Squares of spin sums for a Heisenberg magnet on a graph of six sites and nine bonds

Site i has spin sᵢ and spin vector Sᵢ (ħ = 1). Enclose the lowest eigenvalue E₀ of
  (a) H = S₁·S₂ + S₁·S₃ + S₂·S₄ + S₂·S₅ + S₂·S₆ + S₃·S₄ + S₃·S₅ + S₃·S₆ + S₅·S₆, with all spins 3/2
  (b) H = S₁·S₂ + S₁·S₃ + 2S₂·S₄ + 3S₂·S₅ + 3S₂·S₆ + 2S₃·S₄ + 3S₃·S₅ + 3S₃·S₆ + S₅·S₆, with all spins 3/2

(a) Each Sᵢ² is a number, so any diagonal may be added to the matrix of couplings. The diagonal (2, 4, 4, 2, 1, 1) makes it positive semidefinite:
  2H + 2S₁² + 4S₂² + 4S₃² + 2S₄² + S₅² + S₆² = (1/2)(2S₁ + S₂ + S₃)² + (1/2)(S₂ + S₃ + 2S₄)² + (S₂ + S₃ + S₅ + S₆)² + 2(S₂ − S₃)².
So E₀ ≥ −[2·(15/4) + 4·(15/4) + 4·(15/4) + 2·(15/4) + 15/4 + 15/4]/2 = −105/4 = −26.25. Not every square can vanish:
  (2S₁ + S₂ + S₃)² ≥ 3. With A = S₁ and B = S₂ + S₃ it equals 2(A + B)² + 2A² − B², which is least when A + B, A and B have the spins 1/2, 3/2 and 2.
  (S₂ + S₃ + 2S₄)² ≥ 3. With A = S₂ + S₃ and B = S₄ it equals 2(A + B)² − A² + 2B², which is least when the spins are 1/2, 2 and 3/2.
  (S₂ − S₃)² ≥ 3. With A = S₂ and B = S₃ it equals −(A + B)² + 2A² + 2B², which is least when the spins are 3, 3/2 and 3/2.
This adds [(1/2)·3 + (1/2)·3 + 2·3]/2, and E₀ ≥ −87/4 = −21.75.

For an upper bound, take coherent spins in a plane, with sites 1 to 6 at 0°, 180°, 180°, 0°, 0°, 0°. Each bond gives its coupling times sᵢsⱼ times a cosine. Leaving out any zeros, ⟨H⟩ = (9/4)·(−1) + (9/4)·(−1) + (9/4)·(−1) + (9/4)·(−1) + (9/4)·(−1) + (9/4)·(−1) + (9/4)·(−1) + (9/4)·(−1) + 9/4 = −63/4 = −15.75. For classical vectors of lengths sᵢ the same identity gives H ≥ −63/4, so this is a classical ground state.

To do better, take the state with
  S₂ + S₃ (spin 3) and S₁ + S₄ + S₅ + S₆ (spin 6) coupled to spin 3 up, with scalar product −21 and ⟨S₁ᶻ⟩ = ⟨S₄ᶻ⟩ = ⟨S₅ᶻ⟩ = ⟨S₆ᶻ⟩ = 21/16, ⟨S₂ᶻ⟩ = ⟨S₃ᶻ⟩ = −9/8
In a group of sites at its largest spin p, Sᵢ acts as sᵢ/p times the group's spin, and an inner bond gives sᵢsⱼ. The moments follow from a rule: if spins p and q are coupled to total spin S with Sᶻ = S, the first has the mean z component [S(S+1) + p(p+1) − q(q+1)]/(2S + 2). This gives ⟨H⟩ = −21/8 − 21/8 − 21/8 − 21/8 − 21/8 − 21/8 − 21/8 − 21/8 + 9/4 = −75/4 = −18.75.

Hence −21.75 ≤ E₀ ≤ −18.75, a gap of 16% of the trial energy's depth below the spectrum's mean (at 0). Numerically (uncertified) E₀ ≈ −18.7500, so the lower bound has all of the slack.

(b) The diagonal (2, 9, 9, 4, 5, 5) makes the couplings positive semidefinite:
  2H + 2S₁² + 9S₂² + 9S₃² + 4S₄² + 5S₅² + 5S₆² = (1/2)(2S₁ + S₂ + S₃)² + (S₂ + S₃ + 2S₄)² + (3/10)(5S₂ − S₃ + 2S₅ + 2S₆)² + (9/5)(2S₃ + S₅ + S₆)² + 2(S₅ − S₆)².
So E₀ ≥ −[2·(15/4) + 9·(15/4) + 9·(15/4) + 4·(15/4) + 5·(15/4) + 5·(15/4)]/2 = −255/4 = −63.75. Also
  (2S₁ + S₂ + S₃)² ≥ 3. With A = S₁ and B = S₂ + S₃ it equals 2(A + B)² + 2A² − B², which is least when the spins are 1/2, 3/2 and 2.
  (S₂ + S₃ + 2S₄)² ≥ 3. With A = S₂ + S₃ and B = S₄ it equals 2(A + B)² − A² + 2B², which is least when the spins are 1/2, 2 and 3/2.
  (2S₃ + S₅ + S₆)² ≥ 3. With A = S₃ and B = S₅ + S₆ it equals 2(A + B)² + 2A² − B², which is least when the spins are 1/2, 3/2 and 2.
  (S₅ − S₆)² ≥ 3. With A = S₅ and B = S₆ it equals −(A + B)² + 2A² + 2B², which is least when the spins are 3, 3/2 and 3/2.
This adds [(1/2)·3 + 3 + (9/5)·3 + 2·3]/2, and E₀ ≥ −279/5 = −55.8.

For an upper bound, take coherent spins in a plane, with sites 1 to 6 at 0°, 180°, 180°, 0°, 0°, 0°. Then ⟨H⟩ = (9/4)·(−1) + (9/4)·(−1) + (9/2)·(−1) + (27/4)·(−1) + (27/4)·(−1) + (9/2)·(−1) + (27/4)·(−1) + (27/4)·(−1) + 9/4 = −153/4 = −38.25. For classical vectors the same identity gives H ≥ −153/4, so this is a classical ground state.

To do better, take the state with
  S₁ + S₄ + S₅ + S₆ (spin 6) and S₂ + S₃ (spin 3) coupled to spin 3 up, with scalar product −21 and ⟨S₁ᶻ⟩ = ⟨S₄ᶻ⟩ = ⟨S₅ᶻ⟩ = ⟨S₆ᶻ⟩ = 21/16, ⟨S₂ᶻ⟩ = ⟨S₃ᶻ⟩ = −9/8
This gives ⟨H⟩ = −21/8 − 21/8 + 2·(−21/8) + 3·(−21/8) + 3·(−21/8) + 2·(−21/8) + 3·(−21/8) + 3·(−21/8) + 9/4 = −45.

Hence −55.8 ≤ E₀ ≤ −45, a gap of 24% of the trial energy's depth below the spectrum's mean (at 0). Numerically E₀ ≈ −45.6278, so the lower bound has 94% of the slack.